The saturation field of a Heisenberg magnet on a graph of six sites and six bonds

Site i has spin sᵢ and spin vector Sᵢ (ħ = 1). When −BΣᵢ Sᵢᶻ is added, the fully polarized state is a ground state exactly when B ≥ B*. Enclose B* for
  (a) H = 4S₁·S₂ + 4S₂·S₃ + 3S₂·S₄ + 2S₄·S₅ + 2S₄·S₆ + 4S₅·S₆, with spin 1/2 on sites 1, 3, 4, 5 and 6; 1 on site 2
  (b) H = S₁·S₂ + S₂·S₃ + 2S₂·S₄ + 3S₄·S₅ + 3S₄·S₆ + S₅·S₆, with all spins 1/2
  (c) H = 2S₁·S₂ + 2S₂·S₃ + 3S₂·S₄ + 2S₄·S₅ + 2S₄·S₆ + 2S₅·S₆, with all spins 1/2
  (d) H = 2S₁·S₂ + 2S₂·S₃ + S₂·S₄ + 2S₄·S₅ + 2S₄·S₆ + S₅·S₆, with all spins 1/2

Bounds are rounded outwards (lower ones down, upper ones up). Percentages come from the rounded numbers as printed.

(a) Put nᵢ = sᵢ − Sᵢᶻ ≥ 0 and let J be the couplings. Counted from the polarized state, the energy is Σ Jnᵢnⱼ + Σ (B − Σⱼ Jsⱼ)nᵢ plus the transverse exchange. With |A|² = A†A, that exchange is the cross part of W/2, where
  W = (1/11)|11S₁⁺ + 4S₂⁺|² + (1/11)|4S₂⁺ + 11S₃⁺|² + (3/44)|4S₂⁺ + 11S₄⁺|² + (1/12)|3S₄⁺ + 8S₅⁺ + 8S₆⁺|² + (1/69)|23S₅⁺ − 4S₆⁺|² + (171/23)|S₆⁺|².
The rest of W is Σ κᵢSᵢ⁻Sᵢ⁺, and Sᵢ⁻Sᵢ⁺ = nᵢ(2sᵢ + 1 − nᵢ) ≤ 2sᵢnᵢ. Both W and Σ Jnᵢnⱼ are nonnegative and can be dropped. So no number of flips lowers the energy once B ≥ Σⱼ Jsⱼ + κᵢsᵢ at every site:
site | Σⱼ Jsⱼ | κᵢ | field
1 | 4 | 11 | 19/2
2 | 11/2 | 16/11 + 16/11 + 12/11 = 4 | 19/2
3 | 4 | 11 | 19/2
4 | 5 | 33/4 + 3/4 = 9 | 19/2
5 | 3 | 16/3 + 23/3 = 13 | 19/2
6 | 3 | 16/3 + 16/69 + 171/23 = 13 | 19/2
So B* ≤ 19/2.

One magnon, made by Σ uᵢSᵢ⁻, lowers the energy if B < Σ Jsᵢsⱼ(uᵢ − uⱼ)²/Σ sᵢuᵢ². With u = (−5, 7, −5, −5, 1, 1),
  B* ≥ [(11/2)·12² + 6²]/[(3/2)·5² + 7² + 1²] = 1656/175 ≥ 9.4628.

Hence 9.4628 ≤ B* ≤ 9.5, a gap of 0.39% of the lower bound. Numerically (uncertified) B* ≈ 9.4800, so the upper bound has 54% of the slack.

(b) Now
  W = (1/10)|10S₁⁺ + S₂⁺|² + (1/10)|S₂⁺ + 10S₃⁺|² + (2/85)|17S₂⁺ + 5S₄⁺|² + (1/7)|3S₄⁺ + 7S₅⁺ + S₆⁺|² + (3/28)|3S₄⁺ + 8S₆⁺|² + (11/68)|S₄⁺|².
It is enough that B reach these fields:
site | Σⱼ Jsⱼ | κᵢ | field
1 | 1/2 | 10 | 11/2
2 | 2 | 1/10 + 1/10 + 34/5 = 7 | 11/2
3 | 1/2 | 10 | 11/2
4 | 4 | 10/17 + 9/7 + 27/28 + 11/68 = 3 | 11/2
5 | 2 | 7 | 11/2
6 | 2 | 1/7 + 48/7 = 7 | 11/2
So B* ≤ 11/2.

With u = (0, −2, 0, 7, −3, −3),
  B* ≥ [(1/2)·2² + (1/2)·9² + (3/2)·10²]/[(1/2)·2² + (1/2)·7² + 3²] = 385/71 ≥ 5.4225.

Hence 5.4225 ≤ B* ≤ 5.5, a gap of 1.4% of the lower bound. Numerically B* ≈ 5.4412, so the upper bound has 76% of the slack.

(c) Now
  W = (1/9)|9S₁⁺ + 2S₂⁺|² + (1/9)|2S₂⁺ + 9S₃⁺|² + (1/252)|28S₂⁺ + 27S₄⁺|² + (1/7)|2S₄⁺ + 7S₅⁺ + 2S₆⁺|² + (5/84)|3S₄⁺ + 8S₆⁺|² + (55/21)|S₆⁺|².
It is enough that B reach these fields:
site | Σⱼ Jsⱼ | κᵢ | field
1 | 1 | 9 | 11/2
2 | 7/2 | 4/9 + 4/9 + 28/9 = 4 | 11/2
3 | 1 | 9 | 11/2
4 | 7/2 | 81/28 + 4/7 + 15/28 = 4 | 11/2
5 | 2 | 7 | 11/2
6 | 2 | 4/7 + 80/21 + 55/21 = 7 | 11/2
So B* ≤ 11/2.

With u = (−1, 4, −1, −4, 1, 1),
  B* ≥ [2·5² + (3/4)·8²]/[2·1² + 4²] = 49/9 ≥ 5.4444.

Hence 5.4444 ≤ B* ≤ 5.5, a gap of 1.0% of the lower bound. Numerically B* ≈ 5.4495, so the upper bound has 91% of the slack.

(d) Now
  W = (1/22)|11S₁⁺ + 4S₂⁺|² + (1/22)|4S₂⁺ + 11S₃⁺|² + (1/506)|23S₂⁺ + 22S₄⁺|² + (1/18)|4S₄⁺ + 9S₅⁺ + 2S₆⁺|² + (7/198)|4S₄⁺ + 11S₆⁺|² + (45/506)|S₄⁺|².
It is enough that B reach these fields:
site | Σⱼ Jsⱼ | κᵢ | field
1 | 1 | 11/2 | 15/4
2 | 5/2 | 8/11 + 8/11 + 23/22 = 5/2 | 15/4
3 | 1 | 11/2 | 15/4
4 | 5/2 | 22/23 + 8/9 + 56/99 + 45/506 = 5/2 | 15/4
5 | 3/2 | 9/2 | 15/4
6 | 3/2 | 2/9 + 77/18 = 9/2 | 15/4
So B* ≤ 15/4.

With u = (−1, 3, −1, −3, 1, 1),
  B* ≥ [2·4² + (1/4)·6²]/[2·1² + 3²] = 41/11 ≥ 3.7272.

Hence 3.7272 ≤ B* ≤ 3.75, a gap of 0.61% of the lower bound. Numerically B* ≈ 3.7321, so the upper bound has 79% of the slack.